Weighted clusters for the spin-1/2 Heisenberg model in a field on the Lieb lattice, h = 1.2

Spins 1/2 sit on the infinite Lieb lattice (a square lattice with an extra site on every bond). Its 2D cell has three sites (A, B1, B2), and B1(0,1) is B1 shifted by (0,1) cells. Each cell's four bonds are equivalent, with J = 1: A–B1, A–B1(0,1), A–B2, A–B2(1,0).
H = Σ J Sᵢ·Sⱼ − h Σ Sᶻᵢ counts each bond once, with h = 1.2 and ħ = 1. Bound the ground-state energy per site, e.

Bounds are rounded outwards (lower ones down, upper ones up), and the levels in the term-by-term sum down. Gaps and percentages come from the printed numbers.

Let c be the mean of ⟨S·S⟩ over the bonds and m(A), m(B) those of ⟨Sᶻ⟩ over each letter's sites. Then e = (4/3)c − 0.4 m(A) − 0.8 m(B). Let each bond take the field 0.3 |J| from an A site and 0.6 |J| from a B site. One bond splits by its total Sᶻ, with levels −0.25 ± √0.2725, −0.2, 0.7. Term by term, e ≥ −(4/3) × 0.7721 > −1.0295.

Any state bounds e from above. These repeat a unit along the given cell vectors, perhaps with commuting or disjoint gates on top, so that interval arithmetic can evaluate them on the infinite lattice.
optimized unit | repeated by | e ≤
three unentangled spins | (1,0) (0,1) | −0.5366
three spins with 4 commuting gates exp(−iθSᶻSᶻ), one a bond, in local axes | (1,0) (0,1) | −0.6589
one 12-site cluster | (2,0) (1,−2) | −0.6427
one 12-site cluster joined by three 4-site gates | (2,0) (0,2) | −0.6733

For Anderson's cluster bound, spread one cell's total couplings, 4 for c, −1.2 for m(A) and −2.4 for m(B), over the matching terms in a cluster, to make an operator W. Averaged over its symmetry copies, ⟨W⟩ = 3e in the ground state, so e ≥ λ/3 for its lowest eigenvalue λ. The weights can be tuned, and other terms added with weights that cancel over equivalent places, since neither changes that average. These are six of 44 clusters tried with tuned weights, each the best trade-off of bound and simplicity in its size range, except III, picked as a weaker contrast:
I, A with three of its four neighbours and one further site: A, B1, B2, B2(1,0), A(0,−1)
II, A with its four neighbours and two further sites: A, B1, B1(0,1), B2, B2(1,0), A(1,0), A(−1,0)
III, an octagon: A, B1, A(0,−1), B2(0,−1), A(−1,−1), B1(−1,0), A(−1,0), B2
IV, A with its four neighbours and four further sites: A, B1, B2, B1(0,1), B2(1,0), A(1,0), A(−1,0), A(0,1), A(0,−1)
V, a bond with its four neighbours and five further sites: A, B1, A(0,−1), B1(0,1), A(0,1), B1(0,−1), B2, B2(1,0), B1(0,2), A(1,0), A(−1,0)
VI, B1 with its two neighbours and ten further sites: B1, A(0,−1), A, B1(0,−1), B2(0,−1), B2(1,−1), B1(0,1), B2, B2(1,0), A(0,−2), A(1,−1), A(−1,−1), A(0,1)

The table has certified lower bounds on e, with the number of free weights in brackets. The gap is from a row's best bound to the best trial state's energy, relative to that energy's magnitude, 0.6733.
cluster | sites | bonds | equal weights | tuned weights | added pair terms | added three-site terms | gap | seconds
I | 5 | 4 | −0.7751 | −0.7226 (4) | −0.7188 (8) | −0.7185 (10) | 6.7% | 0.2
II | 7 | 6 | −0.7410 | −0.6934 (4) | −0.6903 (10) | −0.6899 (18) | 2.5% | 0.8
III | 8 | 8 | −0.7105 | none free | none free | none free | 5.5% | 0.4
IV | 9 | 8 | −0.7088 | −0.6846 (2) | −0.6845 (4) | −0.6844 (5) | 1.6% | 1
V | 11 | 10 | −0.7409 | −0.6835 (8) | −0.6826 (30) | −0.6817 (104) | 1.2% | 15
VI | 13 | 12 | −0.7292 | −0.6820 (16) | −0.6779 (84) | not run | 0.68% | 22
On VI, tuned weights close 84% of the gap from −0.7292 and added pair terms 7.3%. The 7 sites of II beat the 8 of III by 0.0206.

Number the sites of IV from 1 to 9. Each row's terms share its weight evenly.
for | terms | equal weight | mean in a ground state of that W | tuned weight
c | 1–2, 1–3, 1–4, 1–5 | 2 | −0.322 | 2.7
c | 2–9, 3–7, 4–8, 5–6 | 2 | −0.465 | 1.3
m(A) | 1 | −0.24 | −0.210 | −0.67
m(A) | 6, 7, 8, 9 | −0.96 | −0.122 | −0.53
m(B) | 2, 3, 4, 5 | −2.4 | 0.299 | −2.4
Equal weights let c be −0.465 on 2–9 but −0.322 on the equivalent 1–2. Tuning gives these two terms the weights 0.33 and 0.68, and both means become −0.356 in a mixture of the tuned W's lowest states. For total Sᶻ = −5/2, −3/2, −1/2, 1/2, 3/2, W's lowest levels are −0.4156, −1.2401, −2.0540, −2.0536, −2.0181, and no other sector goes below the least of them. With these rounded weights, interval Cholesky factorization proves W ≥ −2.0541, so e ≥ −0.6847. The table's −0.6846 comes from a separate certificate, with the weights tuned to seven decimals.

The best lower bound is the table's entry for VI with added pair terms, whose certificate isn't printed. So −0.6779 ≤ e ≤ −0.6733, which is 0.1367 to 0.1413 below the unentangled state's −0.5366. Diagonalizing 12 sites with periods (2,0) (0,2) gives an uncertified −0.6854, which the lower bound rules out for the infinite lattice.
uncertified mean | optimum of cluster VI | best trial state | difference × coefficient in e
c | −0.3561 | −0.3550 | 0.0015
m(A) | −0.2968 | −0.3394 | 0.0170
m(B) | 0.4022 | 0.4197 | −0.0140
The last column adds up to 0.0045, which differs from cluster VI's gap of 0.0046 owing to rounding.

Retuning cluster V, without added terms, at other values of h gives these bounds, beside its uncertified means:
h | e ≥ | c | m(A) | m(B)
0.45 | −0.5596 | −0.37 | −0.27 | 0.37
0.7 | −0.5998 | −0.36 | −0.28 | 0.38
0.95 | −0.6411 | −0.36 | −0.27 | 0.39
1.45 | −0.7280 | −0.34 | −0.20 | 0.38
1.7 | −0.7764 | −0.33 | −0.16 | 0.38
2.2 | −0.8899 | −0.23 | 0.02 | 0.39
Used as a trial state at another h, the original ground state has energy e + (−(1/3)m(A) − (2/3)m(B))(h − 1.2), which can't be below that row's bound. Since e ≤ −0.6733, h = 1.7 gives (1/3)m(A) + (2/3)m(B) ≤ (−0.7764 + 0.6733)/(−0.5) ≤ 0.207 and h = 0.45 gives (1/3)m(A) + (2/3)m(B) ≥ (−0.5596 + 0.6733)/0.75 ≥ 0.151.